Certifying the spin gap of a C₁₂H₁₀ hydrocarbon with one square and one hexagon in the extended Hubbard model

The molecule is C₁₂H₁₀, with the SMILES C=C1C(=C)C2=C1C(=C)C=CC2=C. Its 12 carbons, numbered in that order, have one π orbital each, and the 13 bonds are 1–2–3–4, 5–6–7–8, 9–10–11–12, 2–6, 3–5, 5–11 and 7–9. The Hamiltonian is H = −t Σ hᵢⱼ + U Σ nᵢ↑nᵢ↓ + V Σ (nᵢ − 1)(nⱼ − 1), where hᵢⱼ = Σσ (c†ᵢσ cⱼσ + h.c.) hops along a bond. Here t = 1, U = 4 and V = 1.5 on the bonds, so energies are in units of t.

For 12 π electrons in this finite lattice model, E(S) is the lowest energy with total spin S. Which spin lies lowest, and by how much?

Bounds are rounded outwards (lower ones down, upper ones up). Gaps and ratios come from the rounded numbers.

The Hückel levels are ±2.540, ±1.740, ±1.540, ±0.740, ±0.727 and ±0.273, so 12 free electrons close a shell below a gap of 0.546. Atom by atom, the frontier orbitals are (0.25, 0.07, 0.07, 0.25, −0.29, −0.29, 0.15, 0.54, −0.20, −0.20, 0.15, 0.54) at −0.273 and (0.25, −0.07, 0.07, −0.25, 0.29, −0.29, −0.15, 0.54, −0.20, 0.20, 0.15, −0.54) at 0.273. Atoms 1, 3, 6, 8, 9 and 11 form one sublattice, against six in the other, so Ovchinnikov's rule suggests S = 0. The table has the first four of the seven possible spins.

S | multiplets | free electrons | E(S) ≤ (Lanczos vector)
0 | 226,512 | −15.12 | −9.032
1 | 382,239 | −14.57 | −8.723
2 | 196,625 | −13.12 | −7.911
3 | 44,044 | −11.64 | −6.926

The trial states suggest Δ = E(1) − E(0) ≈ 0.309, but a positive lower bound on Δ needs a lower bound on E(1) above −9.032. We minimize ⟨H⟩ over moments for which ⟨A†B⟩ is a positive semidefinite matrix, and verify the dual solution in interval arithmetic. The sector enters as ⟨A†Z⟩ = 0 for Z = Σnᵢ − 12 and the total Sᶻ − S and S⁺, which annihilate a multiplet's top state. Moments are averaged over particle–hole conjugation and the symmetry (1↔4, 2↔3, 5↔6, 7↔11, 8↔12, 9↔10). Rung 0 draws A and B from 1, cᵢσ, nᵢ, nᵢ↑nᵢ↓, cᵢ↑cᵢ↓ and the spins Sᵢ, and each later rung adds a family, all together with adjoints, spin-rotated images and i ↔ j.

rung | added | moments | seconds | E(0) ≥ | E(1) ≥ | Δ ≥ | Δ ≤
0 | – | 171 and 294 | 0.4 | −15.119 | −14.572 | −5.540 | 6.396
1 | nᵢ↓cᵢ↑ on the 12 atoms | 222 and 396 | 0.5 | −13.710 | −13.368 | −4.336 | 4.987
2 | c†ᵢσ cⱼσ′ and cᵢσ cⱼσ′ on the 13 bonds | 509 and 1049 | 3.1 | −10.419 | −10.098 | −1.066 | 1.696
3 | Sᶻᵢcⱼ↑ + S⁻ᵢcⱼ↓ on the 13 bonds | 702 and 1430 | 5.6 | −10.092 | −9.823 | −0.791 | 1.369
4 | nᵢcⱼ↑ on the 13 bonds | 1011 and 2052 | 15 | −9.706 | −9.442 | −0.410 | 0.983
5 | c†ⱼ↓cᵢ↑cᵢ↓ on the 13 bonds | 1436 and 2905 | 35 | −9.538 | −9.272 | −0.240 | 0.815

No rung proves Δ > 0: the last leaves 0.549 between the bounds on E(1), which is 1.8 times the expected gap. The differences of each rung's two lower bounds, 0.342, 0.321, 0.269, 0.264 and 0.266 from rung 1 on, are only estimates. At rung 4, a rotation-invariant mixture with only ⟨S²⟩ ≥ 2 has 1011 moments and gives E(1) ≥ −9.707, a loss of 0.265. Keeping Sᶻ = 1 but dropping the condition on S⁺ gives −9.444, a loss of 0.002.

Some uncertified moments at rung 5, beside the symmetry-averaged trial states', are:

moment | S = 0, optimum | S = 0, trial | S = 1, optimum | S = 1, trial
⟨Sᶻ₁⟩ | 0.000 | 0.000 | 0.104 | 0.055
⟨Sᶻ₂⟩ | 0.000 | 0.000 | 0.001 | −0.015
⟨Sᶻ₅⟩ | 0.000 | 0.000 | 0.074 | 0.078
⟨Sᶻ₇⟩ | 0.000 | 0.000 | −0.016 | −0.030
⟨Sᶻ₈⟩ | 0.000 | 0.000 | 0.286 | 0.368
⟨Sᶻ₉⟩ | 0.000 | 0.000 | 0.051 | 0.044
⟨h₁₂⟩ | 1.420 | 1.542 | 1.325 | 1.506
⟨h₂₃⟩ | 0.618 | 0.534 | 0.659 | 0.549
⟨h₂₆⟩ | 0.717 | 0.616 | 0.764 | 0.644
⟨h₅₆⟩ | 1.105 | 1.223 | 0.923 | 0.937
⟨h₅,₁₁⟩ | 0.882 | 0.805 | 0.979 | 1.051
⟨h₇₈⟩ | 1.214 | 1.315 | 0.992 | 0.894
⟨h₇₉⟩ | 0.867 | 0.793 | 0.976 | 0.986
⟨h₉,₁₀⟩ | 1.389 | 1.454 | 1.244 | 1.269
electrons per orbital at −0.727 | 1.780 | 1.822 | 1.708 | 1.780
electrons per orbital at −0.273 | 1.464 | 1.592 | 1.162 | 1.074
electrons per orbital at 0.273 | 0.536 | 0.408 | 0.838 | 0.926
electrons per orbital at 0.727 | 0.220 | 0.178 | 0.292 | 0.220

For other values of V the first rungs give these lower bounds on Δ.

V | E(0) ≤ | E(1) ≤ | difference | rung 1 | rung 2 | rung 3 | rung 4
0 | −7.047 | −6.816 | 0.231 | −0.855 | −0.805 | −0.193 | −0.164
0.5 | −7.591 | −7.339 | 0.252 | −1.662 | −0.818 | −0.313 | −0.175
1 | −8.234 | −7.957 | 0.277 | −2.767 | −0.893 | −0.478 | −0.265
2 | −10.180 | −9.821 | 0.359 | −6.450 | −1.561 | −1.534 | −0.845
4 | −30.305 | −26.311 | 3.994 | −4.338 | 1.462 | 1.463 | 2.810